A wire network of eight cells at flux 1/6 per square

1 1 · · ·
1 2 2 · ·
3 4 2 2 5
6 7 8 · ·

Equal digits mark the unit squares of one cell, and thin wires follow the cells' outlines. With f = 1/6 flux quanta per square, bound the lowest eigenvalue λ of (−i d/ds − a)², where a is the vector potential along a wire and junctions are Kirchhoff. In a superconductor, λ sets the Little–Parks shift of Tc.

Bounds are rounded outwards (lower ones down, upper ones up). Percentages come from the printed bounds.

From the picture's lower left corner, the junctions are at A(2, 3), B(0, 2), C(1, 2), D(4, 2), E(0, 1), F(1, 1), G(2, 1), H(3, 1), I(4, 1), J(1, 0), K(2, 0). A ring of length P whose flux is δ from an integer costs at least (2πδ/P)². Share out each wire's kinetic energy among rings:

cells enclosed | wires | P | flux | level | share | share×level ≥
1 | AB AC BC | 8 | 1/2 | π²/64 | 1/2 | 0.0771
5 | DI DI′ | 4 | 1/6 | π²/144 | 1/2 | 0.0342
8 | GH GK HK | 4 | 1/6 | π²/144 | 1/2 | 0.0342
4, 7 | CF CG FJ GK JK | 6 | 1/3 | π²/81 | 1/2 | 0.0609
3, 4, 6 | BC BE CG EJ FG FJ | 8 | 1/2 | π²/64 | 1/2 | 0.0771
1, 2, 3, 4 | AB AD BE DI EF FG GH HI | 14 | 3/2 | π²/196 | 1/2 | 0.0251
2, 4, 5, 6, 7, 8 | AC AD CF DI′ EF EJ HI HK JK | 16 | 3/2 | π²/256 | 1/2 | 0.0192

No wire's shares may exceed 1 in all, and each wire collects share×level from every ring through it. The phase θ is for later.

wire | cells beside it | ℓ | θ = 2πf∫x dy | share used | cost per probability
AB | 1 | 5 | 2π/3 | 1 | 0.0771 + 0.0251 = 0.1022
AC | 1, 2 | 2 | −π/3 | 1 | 0.0771 + 0.0192 = 0.0963
AD | 2 | 3 | −π | 1 | 0.0251 + 0.0192 = 0.0443
BC | 1, 3 | 1 | 0 | 1 | 0.0771 + 0.0771 = 0.1542
BE | 3 | 1 | 0 | 1 | 0.0771 + 0.0251 = 0.1022
CF | 3, 4 | 1 | −π/3 | 1 | 0.0609 + 0.0192 = 0.0801
CG | 2, 4 | 2 | −2π/3 | 1 | 0.0609 + 0.0771 = 0.1380
DI | 2, 5 | 1 | −4π/3 | 1 | 0.0342 + 0.0251 = 0.0593
DI′ | 5 | 3 | −5π/3 | 1 | 0.0342 + 0.0192 = 0.0534
EF | 3, 6 | 1 | 0 | 1 | 0.0251 + 0.0192 = 0.0443
EJ | 6 | 2 | 0 | 1 | 0.0771 + 0.0192 = 0.0963
FG | 4, 7 | 1 | 0 | 1 | 0.0771 + 0.0251 = 0.1022
FJ | 6, 7 | 1 | −π/3 | 1 | 0.0609 + 0.0771 = 0.1380
GH | 2, 8 | 1 | 0 | 1 | 0.0342 + 0.0251 = 0.0593
GK | 7, 8 | 1 | −2π/3 | 1 | 0.0342 + 0.0609 = 0.0951
HI | 2 | 1 | 0 | 1 | 0.0251 + 0.0192 = 0.0443
HK | 8 | 2 | −π | 1 | 0.0342 + 0.0192 = 0.0534
JK | 7 | 1 | 0 | 1 | 0.0609 + 0.0192 = 0.0801

The cheapest wire bounds the whole, so λ ≥ 0.0443, set by AD, EF and HI. From above, London's trial state has constant modulus. If its phase winds (1, 1, 0, 0, 0, 0, 0, 0) times around the cells, its loop currents 2πj obey Kirchhoff's equations, with lengths as resistances and winding − flux as the source:

8j₁ − 2j₂ − j₃ = 1 − 1/2
−2j₁ + 10j₂ − 2j₄ − j₅ − j₈ = 1 − 2/3
−j₁ + 4j₃ − j₄ − j₆ = −1/6
−2j₂ − j₃ + 4j₄ − j₇ = −1/6
−j₂ + 4j₅ = −1/6
−j₃ + 4j₆ − j₇ = −1/6
−j₄ − j₆ + 4j₇ − j₈ = −1/6
−j₂ − j₇ + 4j₈ = −1/6

Thus j ≈ (0.05977, 0.02150, −0.06482, −0.07081, −0.03629, −0.08156, −0.09475, −0.05998), and Σj×(right side) ≈ 0.10509. Times 4π², over the total length 30, this gives λ ≤ 0.1383. The windings (0, 1, 0, 0, 0, 0, 0, 0) give the next-lowest value, 0.1656.

Solving on each wire gives an exact count. The levels below k² number Σ⌊kℓ/π⌋ plus the negative pivots of the Hermitian matrix with diagonal Σ cot kℓ and off-diagonals −Σexp(iθ)/sin kℓ.

Here every kℓ is below π, so only the pivots count.

k | pivots, A to K | count
0.3176 | 2.05, 5.58, 6.40, 3.58, 5.30, 8.11, 8.33, 6.21, 0.724, 4.55, 0.013 | 0
0.3177 | 2.05, 5.58, 6.39, 3.57, 5.30, 8.10, 8.33, 6.21, 0.721, 4.55, −0.0014 | 1

The count gives 0.100869 ≤ λ ≤ 0.100934. The rings reach 44% of that upper bound, and London's exceeds it by 37%.

The three methods at this and other fields:

flux f | rings' bound, best shares | λ | London's bound | windings
1/20 | 0.0197 | 0.0331 to 0.0332 | 0.0343 | (0, 0, 0, 0, 0, 0, 0, 0)
1/10 | 0.0370 | 0.0704 to 0.0705 | 0.0774 | (0, 1, 0, 0, 0, 0, 0, 0)
1/6 | 0.0453 | 0.100869 to 0.100934 | 0.139 | (1, 1, 0, 0, 0, 0, 0, 0)
1/5 | 0.0379 | 0.107 to 0.108 | 0.167 | (1, 1, 0, 0, 0, 0, 0, 0)
3/10 | 0.0520 | 0.111 to 0.112 | 0.302 | (1, 1, 0, 0, 0, 0, 1, 0)
2/5 | 0.0461 | 0.127 to 0.128 | 0.328 | (1, 2, 1, 0, 0, 0, 1, 0)
1/2 | 0.0774 | 0.158 to 0.159 | 0.409 | (2, 2, 0, 1, 0, 1, 0, 1)